Three bosons in a tilted lattice of four wells, in one dimension

Three bosons (ħ = m = 1) move in the continuum between hard walls at x = ±4, in the potential v(x) = cos(πx) + 0.2x. They have the Rydberg-dressed repulsion w(r) = 2/[1 + (r/2)⁶]. E is the lowest level, and E′ the second level.

Bounds, including those on one-particle levels, are rounded outwards (lower ones down, upper ones up). Tabulated gaps come from the printed numbers.

The lowest one-particle levels are:
orbital | free wavenumber | energy to first order in v | certified at least
1 | (1/8)π | 0.077 + 0 | −0.305
2 | (1/4)π | 0.308 + 0 | 0.099
3 | (3/8)π | 0.694 + 0 | 0.464
4 | (1/2)π | 1.234 − 0.500 | 1.056
Dropping w gives E ≥ −3 × 0.305 = −0.915.

A preliminary trial state gives E ≤ 1.66. Bazley's inequality w ≥ P[P(w + c)⁻¹P]⁻¹P − c holds for any projection P and shift c > 0. If P keeps the orbital products with energy under the cutoff 1.66 + 3c, all others stay at or above 1.66, and a finite matrix gives the bound. Projected singly, the pairs in the orbitals (1,1,1), even or odd under exchange, would trade means for harmonic means:
pair | number | ⟨w⟩ | 1/⟨1/(w + 0.15)⟩ − 0.15
(1,1) even | 3 | 1.670 | 1.215
First order is about −0.915 + 3 × 1.670 ≈ 4.095. The cutoff 2.11 keeps 19 states and gives 1.495. The best trial state's main configurations in the first eight orbitals have these uncertified weights.
orbitals | energy | in that matrix's lowest state | in the best trial state
(1,1,3) | −2 × 0.305 + 0.464 = −0.146 | 0.3414 | 0.3783
(1,1,4) | −2 × 0.305 + 1.056 = 0.446 | 0.2337 | 0.2498
(1,1,2) | −2 × 0.305 + 0.099 = −0.511 | 0.0817 | 0.0907
(2,2,4) | 2 × 0.099 + 1.056 = 1.254 | 0.1145 | 0.0878
(1,2,4) | −0.305 + 0.099 + 1.056 = 0.850 | 0.0417 | 0.0395
(2,2,3) | 2 × 0.099 + 0.464 = 0.662 | 0.0399 | 0.0332
(2,2,2) | 3 × 0.099 = 0.297 | 0.0425 | 0.0292
all others | – | 0.1046 | 0.0915

Rayleigh–Ritz gives upper bounds, and gaps are relative to w's effect, 2.57.
c | cutoff | states | lower | upper | gap | time
0.15 | 2.11 | 19 | 1.49 | 1.73 | 9.3% | 40 ms
1 | 4.66 | 50 | 1.640 | 1.672 | 1.2% | 40 ms
3 | 10.66 | 155 | 1.65775 | 1.65874 | 0.039% | 60 ms
7 | 22.66 | 464 | 1.658432 | 1.658453 | 0.00082% | 0.15 s
15 | 46.66 | 1348 | 1.6584461 | 1.6584478 | 6.6×10⁻⁵% | 1.4 s
At the fixed cutoff 22.66, c = 0.35 gives 1.658332, c = 3.5 gives 1.658418, c = 7 gives 1.658432 and c = 7.7 gives only the omitted states' 22.66 − 3 × 7.7 = −0.44. Altogether 1.6584461 ≤ E ≤ 1.6584478. Even without w, the enclosures of the orbital energies would leave a gap of 7.1×10⁻⁷.

The same method encloses the other states.
state | bound without w | main orbitals and weight | lower | upper | minus E
second level | −0.511 | (1,1,3), 23% | 2.040432 | 2.040452 | [0.3819842, 0.3820059]
third level | −0.146 | (1,1,4), 33% | 2.348343 | 2.348362 | [0.6898952, 0.6899159]

Other repulsions give:
w | E | E′ − E
0.2/[1 + (r/2)⁶] | [−0.43345, −0.43344] | [0.35881, 0.35884]
0.5/[1 + (r/2)⁶] | [0.15598, 0.15599] | [0.30194, 0.30196]
1/[1 + (r/2)⁶] | [0.78125, 0.78127] | [0.37865, 0.37869]
3/[1 + (r/2)⁶] | [2.22018, 2.22024] | [0.68224, 0.68237]